The anatomy of a DQG certificate for ClNSi with N–Cl at 2.4 Å, (10e, 9o)

The model geometry is linear, with these bond lengths in Å: Si–N 1.57; N–Cl 1.63. From there N–Cl is set to 2.4 Å, the pieces moving rigidly. H is the Coulomb Hamiltonian of 10 electrons in the 9 natural orbitals of a ¹A₁ CASSCF/def2-SVP solution, with 14 inner orbitals (8 a₁, 3 b₁, 3 b₂) kept full. This finite model is defined by its integrals in double precision, and its lower bounds say nothing about the continuum.

Orbitals (C2v labels; main atomic weights):
1 (a₁): σ(Si–N); Si 3s 59%, N 2s 30%
2 (a₁): mixed σ; N 2s 43%, Si 3p 31%
3 (b₁), 4 (b₂): π(Si–N); N 2p 71%, Si 3p 28%
5 (a₁): σ(N–Cl); Cl 3p 52%, N 2p 39%
6 (a₁): σ*(N–Cl); Cl 3p 47%, N 2p 37%
7 (b₁), 8 (b₂): π*(Si–N); Si 3p 64%, N 2p 28%
9 (a₁): σ*(Si–N); Si 3p 53%, N 2s 15%

The determinant Φ with occupations |222220000⟩ lies at −802.3841 hartree. E is H's lowest singlet eigenvalue, in millihartree (mEh) from there, and −E will be called the correlation energy. Which spin and symmetry blocks of the D, Q and G conditions carry the lower bound, and which squares hold its slack?

Energy bounds are rounded outwards (lower ones down, upper ones up). The gaps and percentages that follow come from the printed numbers, except the channels' shares in Φ and Ψ, which are rounded to add up to 100%.

⟨H⟩ is linear in the one- and two-electron density matrices (the moments), so its minimum under conditions that every state obeys is a lower bound, here certified in interval arithmetic. The minimizing moments are called the optimum. With annihilators a, occupations n = a†a and their total N, ⟨B†B⟩ ≥ 0 for any linear combination B of monomials aa (D), a†a† (Q) or a†a (G). For aaa (T1) or a†aa (T2), the three-electron terms cancel in ⟨B†B + BB†⟩ ≥ 0. T2′ is ⟨B†B + CC†⟩ ≥ 0, where C is of type a†aa and B adds single annihilators to it. The moments are spin-invariant, and obey the sum rules ⟨X(N − 10)⟩ = ⟨XS_z⟩ = 0 for X = 1 or a†a. So the 10 electrons form 15 singlet and 30 triplet pairs, and the 8 holes 10 and 18. The singlet operators are P(p,q) = (a_p↑a_q↓ + a_q↑a_p↓)/√2, P(p,p) = a_p↑a_p↓ and C(p,q) = (a†_p↑a_q↑ + a†_p↓a_q↓)/√2, and the triplets are represented by R(p,q) = a_p↑a_q↑ and M(p,q) = a†_p↑a_q↓. Each condition thus splits into a singlet and a triplet channel, which are matrices with a row for each operator.

Full CI (1,436 ¹A₁ functions) gives a state Ψ with the leading weights |222220000⟩ 0.797, |222202000⟩ 0.108, |221120110⟩ 0.015, |220220200⟩ 0.012, |222020020⟩ 0.012, |211221100⟩ 0.0051 and occupations 1.988, 1.970, 1.928, 1.928, 1.749, 0.266, 0.074, 0.074, 0.022. Ψ proves E ≤ −203.656 and is numerically exact, so a lower bound's gap to that is its own slack. DQG gives E ≥ −237.9 in 0.2 s, a gap of 34.244 mEh, or 17% of the correlation energy.

The multipliers found write H − L = Σ w B†B, with L the bound and w ≥ 0 in mEh, up to the sum rules and the spin average. So in Φ the squares add up to −L = 237.9 mEh. These are the largest, with the leading terms of each normalized B (all such details are uncertified).
block | terms of B that annihilate Φ | its other terms | w | ⟨B†B⟩ in Φ | product
G singlet A₁ | 0.43 C(3,7) − 0.43 C(4,8) − 0.37 C(2,9) + … | 0.18 C(7,3) − 0.18 C(8,4) + 0.14 C(6,5) + 0.08 C(6,2) − 0.07 C(9,2) + … | 1246 | 0.10 | 125
Q singlet A₁ | 0.73 P†(5,5) − 0.54 P†(5,6) + 0.20 P†(2,5) + … | 0.28 P†(6,6) + … | 228 | 0.077 | 17.6
Q singlet A₁ | 0.54 P†(2,2) − 0.49 P†(1,2) + 0.34 P†(1,1) + … | 0.15 P†(6,6) + 0.08 P†(7,7) + 0.08 P†(8,8) + 0.05 P†(9,9) + 0.03 P†(6,9) | 436 | 0.037 | 16.1
G singlet A₁ | 0.43 C(5,6) + 0.39 C(9,9) − 0.36 C(6,6) + … | −0.34 C(5,5) + 0.27 C(1,1) + 0.16 C(6,5) + … | 509 | 0.028 | 14.3
That is 73% of the sum.

In Ψ they add up to the gap, and the bound would be exact if every B annihilated Ψ. These are the largest there.
block | terms of B that annihilate Φ | its other terms | w | ⟨B†B⟩ in Ψ | product
G singlet A₁ | 0.43 C(3,7) − 0.43 C(4,8) − 0.37 C(2,9) + … | 0.18 C(7,3) − 0.18 C(8,4) + 0.14 C(6,5) + 0.08 C(6,2) − 0.07 C(9,2) + … | 1246 | 0.0027 | 3.36
Q singlet A₁ | 0.65 P†(1,2) + 0.53 P†(1,1) + 0.37 P†(2,2) + … | 0.08 P†(7,7) + 0.08 P†(8,8) − 0.05 P†(6,9) + 0.04 P†(9,9) + 0.02 P†(6,6) | 323 | 0.0052 | 1.68
G singlet A₁ | 0.43 C(5,6) + 0.39 C(9,9) − 0.36 C(6,6) + … | −0.34 C(5,5) + 0.27 C(1,1) + 0.16 C(6,5) + … | 509 | 0.0031 | 1.58
G triplet A₁ | 0.37 M(1,1) − 0.35 M(7,7) − 0.35 M(8,8) + … | 0.09 M(6,5) + 0.02 M(7,3) − 0.02 M(8,4) + 0.02 M(6,2) + 0.01 M(9,1) + … | 217 | 0.0073 | 1.58
That is 24% of the sum.

Each channel's share of those two sums, over all its squares before rounding, and the bound without it:
channel | rows | in Φ | in Ψ | E ≥ without it | factor on the gap
D singlet | 45 | 4% | 7% | −242.6 | ×1.14
D triplet | 36 | < 1% | 4% | −238.9 | ×1.03
Q singlet | 45 | 21% | 23% | −270.2 | ×1.94
Q triplet | 36 | < 1% | 5% | −240.1 | ×1.06
G singlet | 81 | 67% | 44% | −1392 | ×34.7
G triplet | 81 | 8% | 17% | −248.3 | ×1.30

Without the G singlet, the optimum violates G, for example on orbitals 3, 4 [π(Si–N)] and 7, 8 [π*(Si–N)]. Take B₁ = a†₇↑a₃↑, B₂ = a†₄↑a₈↑ and B₃ = a†₄↓a₈↓.
rounded mean of | Ψ | optimum
B₁†B₁ = n₃↑(1−n₇↑) = n₃↑ − n₃↑n₇↑ | 0.959 | 0.709
B₂†B₂ = (1−n₄↑)n₈↑ = n₈↑ − n₄↑n₈↑ | 0.032 | 0.221
B₃†B₃ = (1−n₄↓)n₈↓ = n₈↓ − n₄↓n₈↓ | 0.032 | 0.221
B₁†B₂ = a†₃↑a₇↑a†₄↑a₈↑ = a†₃↑a†₄↑a₈↑a₇↑ | 0.047 | 0.423
B₁†B₃ = a†₃↑a₇↑a†₄↓a₈↓ = a†₃↑a†₄↓a₈↓a₇↑ | 0.079 | 0.417
B₂†B₃ = a†₈↑a₄↑a†₄↓a₈↓ = −a†₄↓a†₈↑a₈↓a₄↑ | 0.012 | −0.005
For B = B₁ − B₂ − B₃, the last column gives ⟨B†B⟩ = 0.709 + 0.221 + 0.221 − 2×0.423 − 2×0.417 − 2×0.005 = −0.539, against 0.795 in Ψ.

Without the Q singlet, the optimum violates Q, for example on orbitals 3, 4 [π(Si–N)]. Take B₁ = a†₃↑a†₃↓ and B₂ = a†₄↑a†₄↓.
rounded mean of | Ψ | optimum
B₁†B₁ = (1−n₃↑)(1−n₃↓) = 1 − n₃↑ − n₃↓ + n₃↑n₃↓ | 0.018 | −0.017
B₂†B₂ = (1−n₄↑)(1−n₄↓) = 1 − n₄↑ − n₄↓ + n₄↑n₄↓ | 0.018 | −0.017
B₁†B₂ = a₃↓a₃↑a†₄↑a†₄↓ = a†₄↑a†₄↓a₃↓a₃↑ | 0.004 | −0.054
The last column's −0.017 for B₁ is already impossible, and the cross term makes it worse. For B = B₁ + B₂, ⟨B†B⟩ = −0.017 − 0.017 − 2×0.054 = −0.142, against 0.044 in Ψ.

Without the G triplet, the optimum violates G, for example on orbitals 3, 4 [π(Si–N)] and 5 [σ(N–Cl)]. Take B₁ = a†₄↑a₄↓, B₂ = a†₃↑a₃↓ and B₃ = a†₅↑a₅↓.
rounded mean of | Ψ | optimum
B₁†B₁ = (1−n₄↑)n₄↓ = n₄↓ − n₄↑n₄↓ | 0.018 | 0.028
B₂†B₂ = (1−n₃↑)n₃↓ = n₃↓ − n₃↑n₃↓ | 0.018 | 0.028
B₃†B₃ = (1−n₅↑)n₅↓ = n₅↓ − n₅↑n₅↓ | 0.008 | 0.005
B₁†B₂ = a†₄↓a₄↑a†₃↑a₃↓ = a†₃↑a†₄↓a₄↑a₃↓ | −0.005 | −0.014
B₁†B₃ = a†₄↓a₄↑a†₅↑a₅↓ = a†₄↓a†₅↑a₅↓a₄↑ | −0.002 | −0.010
B₂†B₃ = a†₃↓a₃↑a†₅↑a₅↓ = a†₃↓a†₅↑a₅↓a₃↑ | −0.002 | −0.010
For B = B₁ + B₂ + 2B₃, the last column gives ⟨B†B⟩ = 0.028 + 0.028 + 4×0.005 − 2×0.014 − 4×0.010 − 4×0.010 = −0.032, against 0.042 in Ψ.

Without the D singlet, the optimum violates D, for example on orbitals 2 [mixed σ], 3 [π(Si–N)] and 7 [π*(Si–N)]. Take B₁ = a₂↓a₂↑, B₂ = a₃↓a₃↑ and B₃ = a₇↓a₇↑.
rounded mean of | Ψ | optimum
B₁†B₁ = n₂↑n₂↓ | 0.975 | 0.961
B₂†B₂ = n₃↑n₃↓ | 0.946 | 0.902
B₃†B₃ = n₇↑n₇↓ | 0.019 | 0.019
B₁†B₂ = a†₂↑a†₂↓a₃↓a₃↑ | 0.006 | 0.018
B₁†B₃ = a†₂↑a†₂↓a₇↓a₇↑ | −0.035 | −0.093
B₂†B₃ = a†₃↑a†₃↓a₇↓a₇↑ | −0.122 | −0.130
For B = B₁ + B₂ + 7B₃, the last column gives ⟨B†B⟩ = 0.961 + 0.902 + 49×0.019 + 2×0.018 − 14×0.093 − 14×0.130 = −0.292, against 0.666 in Ψ.

Without the Q triplet, the optimum violates Q, for example on orbitals 5 [σ(N–Cl)] and 6 [σ*(N–Cl)]. For B = a†₅↑a†₆↑, B†B = (1−n₅↑)(1−n₆↑) = 1 − n₅↑ − n₆↑ + n₅↑n₆↑ has the mean 0.004 in Ψ, but −0.008 in that optimum.

Dropping a single symmetry block of G gives these lower bounds, and factors on the gap.
symmetry | rows | singlet | triplet
A₁ | 33 | −1389 (×34.6) | −247.8 (×1.29)
A₂ | 8 | −243.5 (×1.16) | −238.1 (×1.01)
B₁ | 20 | −246.1 (×1.24) | −238.3 (×1.01)
B₂ | 20 | −246.1 (×1.24) | −238.3 (×1.01)

Adding three-index channels to DQG, one at a time:
added | rows | E ≥ | gap closed | seconds
T1 doublet | 240 | −220.42 | 51% | 0.4
T1 quartet | 84 | −234.0 | 11% | 0.2
T2′ doublet | 738 | −205.618 | 94% | 2.9
T2′ quartet | 324 | −220.78 | 50% | 0.5
all four | 1386 | −205.611 | 94% | 3.8